Is there a gap in a qubit chain with the moves 010 ↔ 111 and 101 ↔ 110?

Each site of an infinite chain has the states |0⟩, |1⟩, and H = Σhᵢ, where hᵢ acts on 3 consecutive sites as P₁ + P₂ + 2P₃, with orthogonal projectors on
P₁: |010⟩ − 3|111⟩
P₂: 2|101⟩ − |110⟩
P₃: |100⟩
Bound Δ, the infimum of the positive spectrum over all finite defects and domain walls between zero-energy states.

All bounds are rounded outwards (lower ones down, upper ones up). The percentage width comes from the printed bounds, as does the percentage after “at least”, which is rounded down.

Up to period 3, the repeating pattern on which no term acts is 0.

Upper bounds. H maps a finite defect in such patterns only to other shapes and positions of it, and any positive level among these is at least Δ (z is the Bloch phase per step, tried at ±1). A search of hundreds of defects for low levels gave this example:
- …000 1 000… reaches more than 1000 shapes. Keeping 3, 10, 40, 200, 1000 of them, always adding the narrowest neighbour (widths up to 4, 6, 8, 10, 12), and minimizing ⟨H²⟩/⟨H⟩, which ignores zero modes, gives Δ ≤ 2.0066, 2.00145, 2.00144, 2.00144, 2.00144, the last at z = 1.

On 4 sites, h₁+h₂ splits the strings on which it acts into connected classes:
0010 0111: [[1,−3], [−3,9]]/10, eigenvalues 0, 1
0100 1011 1101 1110: [[21,0,0,−3], [0,8,−4,0], [0,−4,10,−4], [−3,0,−4,11]]/10, characteristic polynomial 250x⁴ − 1250x³ + 2115x² − 1395x + 288, eigenvalues 0.380, 0.915, 1.51, 2.20
0101 0110 1010 1100 1111: [[9,−4,0,0,−3], [−4,2,0,0,0], [0,0,9,−4,−3], [0,0,−4,22,0], [−3,0,−3,0,18]]/10, characteristic polynomial 2500x⁵ − 15000x⁴ + 31575x³ − 27300x² + 8281x − 72, eigenvalues 0.00896, 0.697, 1.02, 1.95, …
1000 (and 1 more with this spectrum): 2

On 5 sites, h₁+h₂+h₃ has these classes:
00010 00111: [[1,−3], [−3,9]]/10, eigenvalues 0, 1
the 11 strings connected to 00100: eigenvalues 0.398, 0.504, 0.938, 1.22, …
the 13 strings connected to 00101: eigenvalues 0.00899, 0.664, 0.729, 1.02, …
10000 (and 2 more with this spectrum): 2

A short certificate, checked exactly, is M = 0.7{h₁,h₂} + 0.3{h₂,h₃} + 0.75{h₁,h₃} + 0.25{h₂,h₄} + {h₁,h₄} + ΣᵢΣ_P aᵢ(P) g(P) Pᵢ ≥ 0, where h = Σg(P) P:
projector | g | a₁, a₂, a₃, a₄ | g − Σa
P₁ | 1 | −0.6, −0.2, 0.6, 0.04 | 1.16
P₂ | 1 | −0.6, 0.21, 0.2, 0.03 | 1.16
P₃ | 2 | 0.02, 0.6, 0.2, 0.02 | 1.16
The anticommutators have total weight 1 at each distance up to 3, as in H², and farther terms commute and have products ≥ 0. So the translates of M add up to at most H² − 1.16H, and Δ ≥ 1.16.

Lower bounds. Let εₘ be the least nonzero level of m consecutive terms with open ends. Terms more than 2 apart commute, so their products are ≥ 0, and ‖h‖ ≤ 2. Squaring the block and adding its translates, as Knabe did, then gives Δ ≥ (mεₘ − 2² × 2)/(m − 2), which no length below makes positive. More flexibly, a semidefinite program makes Σᵢⱼhᵢhⱼ/(m − |i − j|) − γΣhᵢ/m + Y⊗1 − 1⊗Y ≥ 0 on the block, where Y acts on the excited states of m − 1 terms, within each class of strings that they connect. Over all translates Y cancels and only distant products are missing, so H² ≥ γH and Δ ≥ γ.
m | largest matrix | εₘ ≥ | in the class of | unknowns in Y | γ | seconds
3 | 13 | 0.00899 | 00101 | 28 | 0.511 | 0.03
4 | 27 | 0.00899 | 000101 | 161 | 1.34 | 0.05
5 | 59 | 0.00899 | 0000101 | 763 | 1.71 | 0.2
6 | 123 | 0.00899 | 00000101 | 3547 | 2.00143 | 8
7 | 251 | 0.00899 | 000000101 | – | not run | 0.05

What mattered at m = 5. Each version of that inequality is limited by a worst block state (uncertified), whose products at distance 0, 1, … add up to about the best γ, in units of its energy. With Y = 0 it has ≈0, ≈0, <1, 50, 50% of its energy on successive terms, whereas Y forces equal shares.
version | % of its energy in the leading parts of h | products by distance | γ
Y = 0 | P₁: 90, P₂: 9, P₃: 1 | 1.007, −1.237, −0.013, ≈0, ≈0 | none
no products beyond distance 2 | P₂: 79, P₁: 16, P₃: 5 | 1.053, −0.512, 0.242 | 0.782
full | P₂: 79, P₁: 13, P₃: 8 | 1.082, −0.581, 0.458, 0.517, 0.234 | 1.71

So 2.00143 ≤ Δ ≤ 2.00144, a width of under 0.001% of the upper bound. The level ε₇ ≤ 0.00900, with ≈0, ≈0, ≈0, ≈0, <1, 50, 50% of its energy on successive terms, lies at least 99% below Δ: the ends put it inside the bulk gap.